Temple–Kato bounds from the top down for a hindered plane rotor

(a) A plane rotor has H = −d²/dθ² + V with V = (1/5) cos θ + (1/2) cos 2θ − (1/2) cos 3θ, on 2π-periodic functions and in units of its rotational constant. E₀ < E₁ < … are its levels among states even in θ. Starting from a crude lower bound on E₂, enclose E₁ and then E₀.
(b) As in (a), with V = (1/2) cos θ + (1/2) cos 2θ − (1/2) cos 3θ.
(c) As in (a), with V = cos θ + (1/2) cos 2θ − (1/2) cos 3θ.

Bounds are rounded outwards (lower ones down, upper ones up), and energy variances are rounded up. Gaps and percentages come from the rounded numbers as printed.

(a) With c = cos θ ∈ [−1, 1], V = −2c³ + c² + 17c/10 − 1/2.

Without V, level n is n². Since
  V + 9/10 = −2c³ + c² + 17c/10 + 2/5 = (c + 2/5)²(199/80 − 2c) + (9/80)(c + 2/15)² ≥ 0
min–max gives E₂ ≥ 4 − 9/10 = 31/10.

Write η for a state's mean energy and σ² for its variance. For χ = c, (H − 1)χ = −2c⁴ + c³ + 17c²/10 − c/2. Averaging over the normalized measure, ⟨cⁿ⁺²⟩/⟨cⁿ⟩ = (n + 1)/(n + 2) and odd moments vanish, so ⟨c²⟩ = 1/2, ⟨c⁴⟩ = 3/8, ⟨c⁶⟩ = 5/16 and ⟨c⁸⟩ = 35/128. Then
  ‖χ‖² = ⟨c²⟩ = 1/2
  (χ, (H − 1)χ) = ⟨−2c⁵ + c⁴ + 17c³/10 − c²/2⟩ = 3/8 − 1/4 = 1/8
  ‖(H − 1)χ‖² = ⟨4c⁸ − 4c⁷ − 29c⁶/5 + 27c⁵/5 + 189c⁴/100 − 17c³/10 + c²/4⟩ = 35/32 − 29/16 + 567/800 + 1/8 = 23/200
so η₁ = 1 + (1/8)/(1/2) = 5/4 and σ₁² = (23/200)/(1/2) − (1/4)² = 67/400. As (H − E₁)(H − 31/10) ≥ 0, E₁ ≥ 5/4 − (67/400)/(31/10 − 5/4) = 429/370 > 1.159.

Now E₁ ≥ 9/8 serves in Temple's inequality for the lowest level. For ψ = 1 − c²/3, Hψ = 2c⁵/3 − c⁴/3 − 77c³/30 − c²/6 + 17c/10 + 1/6. With ⟨c¹⁰⟩ = 63/256 as well,
  ‖ψ‖² = ⟨c⁴/9 − 2c²/3 + 1⟩ = 1/24 − 1/3 + 1 = 17/24
  (ψ, Hψ) = ⟨−2c⁷/9 + c⁶/9 + 137c⁵/90 − 5c⁴/18 − 47c³/15 − 2c²/9 + 17c/10 + 1/6⟩ = 5/144 − 5/48 − 1/9 + 1/6 = −1/72
  ‖Hψ‖² = ⟨4c¹⁰/9 − 4c⁹/9 − 149c⁸/45 + 67c⁷/45 + 8069c⁶/900 − c⁵/18 − 881c⁴/100 − 64c³/45 + 2551c²/900 + 17c/30 + 1/36⟩ = 7/64 − 1043/1152 + 8069/2880 − 2643/800 + 2551/1800 + 1/36 = 1411/9600
so η = (−1/72)/(17/24) = −1/51 and σ² = (1411/9600)/(17/24) − (1/51)² < 0.208. Thus E₀ ≥ −1/51 − 0.208/(9/8 + 1/51) > −0.202.

Since E₀ ≤ −1/51, also (H + 1/51)(H − E₁) ≥ 0, and χ gives Kato's E₁ ≤ 5/4 + (67/400)/(5/4 + 1/51) = 8948/6475 < 1.382.

So −0.202 ≤ E₀ ≤ −0.019, a gap of 22% of the zero-point energy (0.826). Numerically (uncertified) E₀ ≈ −0.0661. On the same scale the lower bound misses it by 16%, and the upper by 5.7%. The interval 1.159 ≤ E₁ ≤ 1.382, around the numerical 1.2521, is 17% of the numerical spacing. Note that η₁ ≈ 1.2500 lies below E₁, so it is no upper bound.

(b) With c = cos θ ∈ [−1, 1], V = −2c³ + c² + 2c − 1/2.

Without V, level n is n². Since
  V + 9/8 = −2c³ + c² + 2c + 5/8 = (c + 1/2)²(5/2 − 2c) + c²/2 ≥ 0
min–max gives E₂ ≥ 4 − 9/8 = 23/8.

For χ = 1/3 + c, (H − 1)χ = −2c⁴ + c³/3 + 7c²/3 + c/6 − 1/2. Averaging over the normalized measure, ⟨cⁿ⁺²⟩/⟨cⁿ⟩ = (n + 1)/(n + 2) and odd moments vanish, so ⟨c²⟩ = 1/2, ⟨c⁴⟩ = 3/8, ⟨c⁶⟩ = 5/16 and ⟨c⁸⟩ = 35/128. Then
  ‖χ‖² = ⟨c² + 2c/3 + 1/9⟩ = 1/2 + 1/9 = 11/18
  (χ, (H − 1)χ) = ⟨−2c⁵ − c⁴/3 + 22c³/9 + 17c²/18 − 4c/9 − 1/6⟩ = −1/8 + 17/36 − 1/6 = 13/72
  ‖(H − 1)χ‖² = ⟨4c⁸ − 4c⁷/3 − 83c⁶/9 + 8c⁵/9 + 68c⁴/9 + 4c³/9 − 83c²/36 − c/6 + 1/4⟩ = 35/32 − 415/144 + 17/6 − 83/72 + 1/4 = 41/288
so η₁ = 1 + (13/72)/(11/18) = 57/44 and σ₁² = (41/288)/(11/18) − (13/44)² = 141/968. As (H − E₁)(H − 23/8) ≥ 0, E₁ ≥ 57/44 − (141/968)/(23/8 − 57/44) = 669/556 > 1.203.

Now E₁ ≥ 6/5 serves in Temple's inequality for the lowest level. For ψ = 1, (H + 1/2)ψ = −2c³ + c² + 2c. With the same moments,
  (ψ, (H + 1/2)ψ) = ⟨−2c³ + c² + 2c⟩ = 1/2
  ‖(H + 1/2)ψ‖² = ⟨4c⁶ − 4c⁵ − 7c⁴ + 4c³ + 4c²⟩ = 5/4 − 21/8 + 2 = 5/8
so η = −1/2 + 1/2 = 0 and σ² = 5/8 − (1/2)² = 3/8. Thus E₀ ≥ −(3/8)/(6/5) = −5/16 > −0.313.

Since E₀ ≤ 0, also H(H − E₁) ≥ 0, and χ gives Kato's E₁ ≤ 57/44 + (141/968)/(57/44) = 107/76 < 1.408.

So −0.313 ≤ E₀ ≤ 0.000, a gap of 36% of the zero-point energy (0.875). Numerically (uncertified) E₀ ≈ −0.1414. On the same scale the lower bound misses it by 20%, and the upper by 16%. The interval 1.203 ≤ E₁ ≤ 1.408, around the numerical 1.3329, is 14% of the numerical spacing. Note that η₁ ≈ 1.2955 lies below E₁, so it is no upper bound.

(c) With c = cos θ ∈ [−1, 1], V = −2c³ + c² + 5c/2 − 1/2.

Without V, level n is n². Since
  V + 5/4 = −2c³ + c² + 5c/2 + 3/4 = (c + 1/2)²(3 − 2c) ≥ 0
min–max gives E₂ ≥ 4 − 5/4 = 11/4.

For χ = 2/5 + c − c²/5, (H − 2)χ = 2c⁵/5 − 11c⁴/5 − 3c³/10 + 13c²/5 − c/2 − 3/5. Averaging over the normalized measure, ⟨cⁿ⁺²⟩/⟨cⁿ⟩ = (n + 1)/(n + 2) and odd moments vanish, so ⟨c²⟩ = 1/2, ⟨c⁴⟩ = 3/8, ⟨c⁶⟩ = 5/16, ⟨c⁸⟩ = 35/128 and ⟨c¹⁰⟩ = 63/256. Then
  ‖χ‖² = ⟨c⁴/25 − 2c³/5 + 21c²/25 + 4c/5 + 4/25⟩ = 3/200 + 21/50 + 4/25 = 119/200
  (χ, (H − 2)χ) = ⟨−2c⁷/25 + 21c⁶/25 − 99c⁵/50 − 17c⁴/10 + 129c³/50 + 33c²/50 − 4c/5 − 6/25⟩ = 21/80 − 51/80 + 33/100 − 6/25 = −57/200
  ‖(H − 2)χ‖² = ⟨4c¹⁰/25 − 44c⁹/25 + 23c⁸/5 + 17c⁷/5 − 47c⁶/4 + 4c⁵/25 + 97c⁴/10 − 56c³/25 − 287c²/100 + 3c/5 + 9/25⟩ = 63/1600 + 161/128 − 235/64 + 291/80 − 287/200 + 9/25 = 601/3200
so η₁ = 2 + (−57/200)/(119/200) = 181/119 and σ₁² = (601/3200)/(119/200) − (57/119)² < 0.0863. As (H − E₁)(H − 11/4) ≥ 0, E₁ ≥ 181/119 − 0.0863/(11/4 − 181/119) > 1.450.

Now E₁ ≥ 7/5 serves in Temple's inequality for the lowest level. For ψ = 1 − c, Hψ = 2c⁴ − 3c³ − 3c²/2 + 2c − 1/2. With the same moments,
  ‖ψ‖² = ⟨c² − 2c + 1⟩ = 1/2 + 1 = 3/2
  (ψ, Hψ) = ⟨−2c⁵ + 5c⁴ − 3c³/2 − 7c²/2 + 5c/2 − 1/2⟩ = 15/8 − 7/4 − 1/2 = −3/8
  ‖Hψ‖² = ⟨4c⁸ − 12c⁷ + 3c⁶ + 17c⁵ − 47c⁴/4 − 3c³ + 11c²/2 − 2c + 1/4⟩ = 35/32 + 15/16 − 141/32 + 11/4 + 1/4 = 5/8
so η = (−3/8)/(3/2) = −1/4 and σ² = (5/8)/(3/2) − (1/4)² = 17/48. Thus E₀ ≥ −1/4 − (17/48)/(7/5 + 1/4) = −46/99 > −0.465.

Since E₀ ≤ −1/4, also (H + 1/4)(H − E₁) ≥ 0, and χ gives Kato's E₁ ≤ 181/119 + 0.0863/(181/119 + 1/4) < 1.570.

So −0.465 ≤ E₀ ≤ −0.250, a gap of 24% of the zero-point energy (0.897). Numerically (uncertified) E₀ ≈ −0.3526. On the same scale the lower bound misses it by 13%, and the upper by 11%. The interval 1.450 ≤ E₁ ≤ 1.570, around the numerical 1.5083, is 6.4% of the numerical spacing.